8 + 6 unequal charges on the sphere S² with the Riesz repulsion 1/r²

14 classical particles lie on the unit sphere in ℝ³: 8 of kind A with charge q = 1 and 6 of kind B with charge q = 3. A pair at chord distance r has the energy qq′ times 1/r². Enclose the lowest total energy E₀.

Bounds are rounded outwards (lower ones down, upper ones up). Unless stated otherwise, gaps come from the printed bounds.

With t = x·y = 1 − r²/2, two unit charges have f(t) = 1/(2 − 2t). The zonal polynomials of S² are P₁ = t, P₂ = (3t² − 1)/2, P₃ = (5t³ − 3t)/2, P₄ = (35t⁴ − 30t² + 3)/8, … By the addition theorem, Σ_ij z_i z_j P_k(t_ij) ≥ 0 for any weights z.

First take z = q. Then any h = Σ c_k P_k ≤ f with c₁, c₂, … ≥ 0 gives E₀ ≥ [676c₀ − 62h(1)]/2, as Σq = 26 and Σq² = 62. That is the Delsarte–Yudin problem for M = 338/31 ≈ 10.903 equal particles. If their low multipoles vanished, a particle's partners would have Σ t^j = M⟨t^j⟩ − 1, with the uniform average ⟨t^j⟩, that is −1, 2.6344, −1, 1.1806, −1, … The best h of degree m touches f at the nodes t of their Gauss or Radau rule, with weights w, and proves 31 Σ w f. The table uses the unrounded t and w.
m | t (w) | f(t) | lower bound
1 | −0.101 (9.9) | 0.4541 | 139.4
2 | −1 (2.38), 0.184 (7.52) | 0.2500, 0.6124 | 161.2
3 | −0.653 (4.52), 0.363 (5.38) | 0.3026, 0.7847 | 173.29
4 | −1 (0.79), −0.494 (4.33), 0.405 (4.78) | 0.2500, 0.3346, 0.8399 | 175.50

A single h touches f at the same t for all pairs, whatever their charges. Instead give pairs of the kinds a and b their own h_ab = c_ab + Σ G_k[a, b] P_k ≤ f. If the matrices G_k are positive semidefinite, each multipole term T_k = ½ Σ_ij q_i q_j G_k[a_i, a_j] P_k(t_ij) is nonnegative, and E is a constant plus Σ_pairs qq′(f − h_ab) + Σ T_k. A certificate of degree 4, checked in interval arithmetic, is
h_AA = 0.83019 + 1.1891 P₁ + 0.9839 P₂ + 0.6519 P₃ + 0.2769 P₄
h_AB = 0.78068 + 0.9679 P₁ + 0.6787 P₂ + 0.3442 P₃ + 0.1027 P₄
h_BB = 0.71569 + 0.7879 P₁ + 0.4682 P₂ + 0.1841 P₃ + 0.0381 P₄
The G_k pass an exact positivity test, with determinants 6.1×10⁻⁵, 2.8×10⁻⁵, 0.0015, 2.6×10⁻⁶. The constant is qq′c_ab for each pair, less ½q² Σ_k G_k[a, a] for each particle:
E₀ ≥ 28 × 0.83019 + 144 × 0.78068 + 135 × 0.71569 − 4 × 3.1018 − 27 × 1.4783 = 179.96009.

Semidefinite programs give the best certificates. The middle columns are the dual optimum's nearest shell with at least 0.05 partners, as t (partners), and are uncertified.
degree | A around A | A around B | B around B | lower bound | seconds
1 | 0.011 (7) | −0.07 (8) | −0.157 (5) | 139.8 | 0.07
2 | 0.341 (4.47) | 0.228 (6.51) | 0.096 (3.65) | 162.3 | 0.1
4 | 0.659 (2.78) | 0.482 (3.66) | 0.248 (2.82) | 179.97 | 0.2
5 | 0.7 (1.81) | 0.499 (3.96) | 0.232 (2.62) | 180.96 | 0.2
6 | 0.687 (1.39) | 0.51 (4.22) | 0.252 (2.11) | 181.250 | 0.3
10 | 0.677 (1.33) | 0.514 (4.23) | 0.291 (1.75) | 181.475 | 0.5
18 | 0.678 (1.32) | 0.514 (4.24) | 0.29 (1.76) | 181.478 | 0.97

The best of 800 numerical descents (point group C2v) has its nearest pairs in these ranges (up to four in a row).
pairs | t (partners) | energy of all such pairs
A around A | 0.7 to 0.62 (1.75), 0.22 (0.25), 0.06 (1), −0.04 (1) | 19.828
A around B | 0.58 to 0.48 (3.67), −0.21 to −0.25 (1.67), −0.56 (0.67), −0.65 (0.33) | 95.314
B around B | 0.35 (0.67), 0.29 (0.33), 0.21 (1.33), −0.3 (0.67) | 66.840
So 181.478 ≤ E₀ ≤ 181.982. Relative to the upper bound, the gap is 3.6% with a single h of degree 4, and with matrices 23% at degree 1, 11% at 2, 1.1% at 4, 0.56% at 5, 0.40% at 6, 0.28% at 10 and 0.28% at 18.

From unrounded values, the last gap comes from f − h on AB pairs (18%), T₄ (15%), f − h on BB pairs (14%), T₁ (13%) and other terms, each no larger (40% in all). In the degree-18 certificate, the top eigenvectors of G₁, G₂, …, times the charges, weight a B 2.33, 1.93, 1.46, 0.91, 0.23, −0.67, −1.99 times as much as an A, against the charge ratio 3.